Free energy of the hard-core lattice gas on the bilayer triangular lattice with two types of bond

The infinite bilayer triangular lattice has sites A and B in each cell (x,y). With a bare letter meaning cell 0, the bonds of type 1 are the translates of A–A(1,0), A–A(0,1), A–A(1,−1), B–B(1,0), B–B(0,1) and B–B(1,−1); those of type 2 are the translates of A–B. Each site holds n = 0 or 1 particles. The Boltzmann weight has a factor (1 − nᵢnⱼ) for each bond of type 1, 3^(nᵢnⱼ) for each bond of type 2 and (1/4)^nᵢ for each site. Z sums these weights on a box of N sites with free boundaries. Bound p = lim (ln Z)/N, which is −βf per site.

Bounds are rounded outwards (lower ones down, upper ones up). Gaps and percentages come from the printed numbers.

Label sublattices by x − y mod 3, and give the states 0, 1 independent probabilities (1, 0) on A₀, A₁, B₀ and B₁; (3/4, 1/4) on A₂ and B₂, which breaks no exclusion. By Gibbs–Bogoliubov, p is at least any state's entropy plus its mean log weight, here 0.1874 + (1/96) ln 3 + (1/12) ln(1/4), so p ≥ 0.0833.

Order the sites by y, then x, then letter, and write the weight as a product of one factor W per site, which depends on that site and on a few earlier ones, its shield. Summing over the last site turns its W into a number R(shield), and so on backwards, so each site multiplies Z by between min R and max R. Moving a positive factor from some sites in one W to their translates in another leaves p unchanged, and can make R more even. Each site is numbered 0, and its shield 1, 2, … is the first k of its list, but always includes those before the semicolon, with which it interacts.
A: A(−1,0), A(1,−1), A(0,−1); B(−1,0), A(2,−1), B(1,−1), B(0,−1), B(2,−1), A(3,−1), A(−2,0), B(3,−1), B(−2,0), A(4,−1), A(−3,0)
B: A, B(−1,0), B(1,−1), B(0,−1); B(2,−1), A(−1,0), A(2,−1), B(3,−1), B(−2,0), A(1,−1), A(3,−1), A(−2,0), B(4,−1), B(−3,0)
States that break an exclusion within the shield cannot occur, and are left out.

With nothing moved, only the sites that interact with site 0 matter.
A: With the exclusion already obeyed on 1–3 and 2–3, W = (1 − n₀n₁)(1 − n₀n₂)(1 − n₀n₃) · (1/4)^n₀, so R(000) = 1 + 1/4 = 5/4, and otherwise R = 1.
B: With the exclusion already obeyed on 2–4 and 3–4, W = (1 − n₀n₂)(1 − n₀n₃)(1 − n₀n₄) · 3^(n₀n₁) · (1/4)^n₀, so R(0000) = 1 + 1/4 = 5/4, R(1000) = 1 + 3/4 = 7/4, and otherwise R = 1.
Hence 1 × 1 ≤ e^(2p) ≤ 5/4 × 7/4, and 0.000 ≤ p ≤ 0.392.

At k = 3, move factors from 1 of A to 0 of A; 2 of A to 0 of A; 3 of A to 0 of A; 2 of B to 0 of B; 3 of B to 0 of B and 4 of B to 0 of B.
A: With the exclusion already obeyed on 1–3 and 2–3, W = (1 − n₀n₁)(1 − n₀n₂)(1 − n₀n₃) · (1/4)^n₀ · (10/11)^(2n₀ − n₁ − n₂) · (5/6)^(n₀ − n₃), so R(000) = 1 + 125/726 = 851/726, R(001) = 6/5, R(010) = R(100) = 11/10, R(110) = 121/100.
B: With the exclusion already obeyed on 2–4 and 3–4, W = (1 − n₀n₂)(1 − n₀n₃)(1 − n₀n₄) · 3^(n₀n₁) · (1/4)^n₀ · (6/7)^(2n₀ − n₂ − n₃) · (5/7)^(n₀ − n₄), so R(0000) = 1 + 45/343 = 388/343, R(0001) = R(1001) = 7/5, R(0110) = R(1110) = 49/36, R(1000) = 1 + 135/343 = 478/343, and otherwise R = 7/6.
Hence 11/10 × 388/343 ≤ e^(2p) ≤ 121/100 × 7/5, and 0.109 ≤ p ≤ 0.264.

Next, arbitrary moved factors are optimized for each side separately, the lower one by a local search. The upper bound is then the Markov entropy decomposition, which replaces the entropy per site by that of a site given its shield. Gaps are relative to Δ ≈ 0.160, the midpoint of the best bounds.
k | shield states | p ≥ | p ≤ | gap/Δ | time
3 | 15 | 0.148 | 0.182 | 21% | 0.06 s
4 | 20 | 0.148 | 0.182 | 21% | 0.06 s
5 | 32 | 0.148 | 0.166 | 11% | 0.07 s
6 | 56 | 0.148 | 0.166 | 11% | 0.09 s
8 | 142 | 0.1575 | 0.1619 | 2.8% | 0.1 s
10 | 336 | 0.1592 | 0.1605 | 0.81% | 0.3 s
12 | 882 | 0.15990 | 0.16033 | 0.27% | 0.7 s
14 | 2,310 | 0.15995 | 0.16014 | 0.12% | 11 s

Adding A(2,−1) for A and B(2,−1) for B at k = 5 divides the gap by 1.9, while adding B(−1,0) for A at k = 4 doesn't change it to the digits shown. The Bethe approximation, 0.1635, lies 2.1% of Δ above the best upper bound. At k = 10, the upper bound is 0.392 with nothing moved, 0.1818 with one-site factors, 0.1617 with pairs, 0.1606 with triples and 0.1605 with four-site factors, as with all factors.

The local distribution that attains the k = 14 upper bound has, uncertified, ⟨nᵢnⱼ⟩ = 0.029 on type 2 and ⟨nᵢ⟩ = 0.110, against 0.021 and 0.083 in the product state. With the weight (1/4)^(nᵢ) changed to w^(nᵢ), the bounds on p are these.
w | product state ≥ | k = 10 ≥ | k = 10 ≤
1/10 | 0.033 | 0.08035 | 0.08050
1/6 | 0.055 | 0.11949 | 0.12001
1/5 | 0.066 | 0.13639 | 0.13717
1/4 | 0.083 | 0.1592 | 0.1605
1/3 | 0.110 | 0.1922 | 0.1945
2/5 | 0.131 | 0.2151 | 0.2183
3/5 | 0.191 | 0.2714 | 0.2778